Sharing out the kinetic energy in Be₂H₅¹²⁺ as a piece of the body-centred cubic lattice

Nuclei 1–7, of charges 1, 4, 1, 1, 1, 1, 4, are fixed at (0,1,1), (1,0,0), (1,2,0), (1,2,2), (2,1,1), (2,3,1) and (3,2,2), in units of 0.5/√3. An electron in ℝ³, at distances r₁, …, r₇ from them, has H = −½Δ − 1/r₁ − 4/r₂ − 1/r₃ − 1/r₄ − 1/r₅ − 1/r₆ − 4/r₇ in atomic units. How well do fragments of fewer than 7 nuclei bound its ground energy E from below?

Bounds are rounded outwards (lower ones down, upper ones up). Gaps, and the percentages of them closed, come from the printed bounds.

The point group C₂ makes the sites within {1,6}, {2,7} and {3,4} equivalent. The distances are
site | to 1 | to 2 | to 3 | to 4 | to 5 | to 6 | to 7
1 | 0 | 0.5 | 0.5 | 0.5 | 0.577 | 0.816 | 0.957
2 | 0.5 | 0 | 0.577 | 0.816 | 0.5 | 0.957 | 1
3 | 0.5 | 0.577 | 0 | 0.577 | 0.5 | 0.5 | 0.816
5 | 0.577 | 0.5 | 0.5 | 0.5 | 0 | 0.577 | 0.5

If H is an average of Hamiltonians with charges on fewer sites, E is at least the average of their ground energies, since H's ground state is a trial state for each of these fragments. If each fragment's weight is shared among its images under C₂, it's enough to match the total charges 2 on {1,6}, 8 on {2,7}, 2 on {3,4} and 1 on {5}. Single atoms do best with charge 13 each and the weights 2/13, 8/13, 2/13 and 1/13, which gives E ≥ −84.5. For more sites, a search with linear programs picks weights, and charges in steps of 1. Beyond pairs it skips some sets of sites, favouring the most spread out. Pairs are certified in spheroidal coordinates, larger fragments by Birman–Schwinger.

With nearest-neighbour pairs:
−½Δ − 3/r₁ − 10/r₂ (sites 0.5 apart) ≥ −56.04, weight 7/15
−½Δ − 3/r₁ − 10/r₃ (sites 0.5 apart) ≥ −56.04, weight 1/5
−½Δ − 10/r₂ − 3/r₅ (sites 0.5 apart) ≥ −56.04, weight 1/3
The charges add up: (7/15)(3) + (1/5)(3) = 2 on {1,6}; (7/15)(10) + (1/3)(10) = 8 on {2,7}; (1/5)(10) = 2 on {3,4}; (1/3)(3) = 1 on {5}. So E ≥ −(7/15)(56.04) − (1/5)(56.04) − (1/3)(56.04) ≥ −56.04.

With all pairs:
−½Δ − 7/r₁ − 7/r₅ (sites 0.577 apart) ≥ −38.83, weight 1/7
−½Δ − 6/r₁ − 6/r₇ (sites 0.957 apart) ≥ −24.79, weight 1/12
−½Δ − 7/r₁ − 7/r₇ ≥ −32.16, weight 1/14
−½Δ − 7/r₂ − 7/r₄ (sites 0.816 apart) ≥ −33.80, weight 2/7
−½Δ − 6/r₂ − 6/r₇ (sites 1 apart) ≥ −24.44, weight 5/12
The charges add up: (1/7)(7) + (1/12)(6) + (1/14)(7) = 2 on {1,6}; (1/12)(6) + (1/14)(7) + (2/7)(7) + (5/12)(12) = 8 on {2,7}; (2/7)(7) = 2 on {3,4}; (1/7)(7) = 1 on {5}. So E ≥ −(1/7)(38.83) − (1/12)(24.79) − (1/14)(32.16) − (2/7)(33.80) − (5/12)(24.44) ≥ −29.76.

With triples:
−½Δ − 3/r₁ − 4/r₂ − 5/r₇ (sites 0.5, 0.957, 1 apart) ≥ −20.58, weight 1/4
−½Δ − 5/r₁ − 4/r₅ − 5/r₇ (sites 0.577, 0.957, 0.5 apart) ≥ −28.62, weight 1/4
−½Δ − 4/r₂ − 4/r₃ − 5/r₇ (sites 0.577, 1, 0.816 apart) ≥ −23.07, weight 1/2
The charges add up: (1/4)(3) + (1/4)(5) = 2 on {1,6}; (1/4)(9) + (1/4)(5) + (1/2)(9) = 8 on {2,7}; (1/2)(4) = 2 on {3,4}; (1/4)(4) = 1 on {5}. So E ≥ −(1/4)(20.58) − (1/4)(28.62) − (1/2)(23.07) ≥ −23.84.

With quadruples:
−½Δ − 2/r₁ − 4/r₂ − 2/r₃ − 5/r₇ (sites 0.5, 0.5, 0.957, 0.577, 1, 0.816 apart) ≥ −22.26, weight 1/11
−½Δ − 3/r₁ − 3/r₂ − 2/r₅ − 4/r₇ (sites 0.5, 0.577, 0.957, 0.5, 1, 0.5 apart) ≥ −20.83, weight 1/2
−½Δ − 3/r₁ − 5/r₂ − 4/r₆ − 4/r₇ (sites 0.5, 0.816, 0.957, 0.957, 1, 0.5 apart) ≥ −28.17, weight 1/22
−½Δ − 4/r₂ − 2/r₃ − 2/r₄ − 4/r₇ (sites 0.577, 0.816, 1, 0.577, 0.816, 0.577 apart) ≥ −19.79, weight 2/11
−½Δ − 5/r₂ − 3/r₃ − 3/r₄ − 5/r₇ ≥ −28.76, weight 2/11
The charges add up: (1/11)(2) + (1/2)(3) + (1/22)(7) = 2 on {1,6}; (1/11)(9) + (1/2)(7) + (1/22)(9) + (2/11)(8) + (2/11)(10) = 8 on {2,7}; (1/11)(2) + (2/11)(4) + (2/11)(6) = 2 on {3,4}; (1/2)(2) = 1 on {5}. So E ≥ −(1/11)(22.26) − (1/2)(20.83) − (1/22)(28.17) − (2/11)(19.79) − (2/11)(28.76) ≥ −22.55.

All 7 nuclei together, with 9 Sturmian shells each, give −22.01 ≤ E ≤ −21.87 in 1.3 s. Gaps are measured from −21.87.
fragments | site sets tried | lower | gap/(−E) | previous gap closed | added time
atoms | 4 | −84.5 | 286% | – | –
nearest-neighbour pairs | 4 | −56.04 | 156% | 45% | 0.5 s
all pairs | 11 | −29.76 | 36% | 77% | 1.0 s
triples | 11 | −23.84 | 9.0% | 75% | 20 s
quadruples | 10 | −22.55 | 3.1% | 65% | 38 s

By weight, the chosen pairs are 0.880 apart, against 0.631 over all 21 pairs. Searching again without one pair and its equivalents takes −29.76 to −38.61 for {2,7}, −30.11 for {2,4}, −29.90 for {1,5} and −29.84 for {1,7}. The pair bound lets each fragment choose its own state, with these uncertified moments:
state | ⟨−½Δ⟩ | ⟨1/r⟩ at 1,6 | ⟨1/r⟩ at 2,7 | ⟨1/r⟩ at 3,4 | ⟨1/r⟩ at 5
{1,5}, charges 7, 7 | 21.4 | 4.31 | – | – | 4.31
{1,7}, charges 6, 6 | 16.3 | 3.43 | 3.43 | – | –
{1,7}, charges 7, 7 | 23.1 | 3.94 | 3.94 | – | –
{2,4}, charges 7, 7 | 22.2 | – | 4.00 | 4.00 | –
{2,7}, charges 6, 6 | 16.5 | – | 3.41 | – | –
all 7 | 7.0 | 1.80 | 2.36 | 1.91 | 2.62
On average they pay 19.3 of kinetic energy for 49.1 of attraction, where the real state pays 7.0 for 28.9.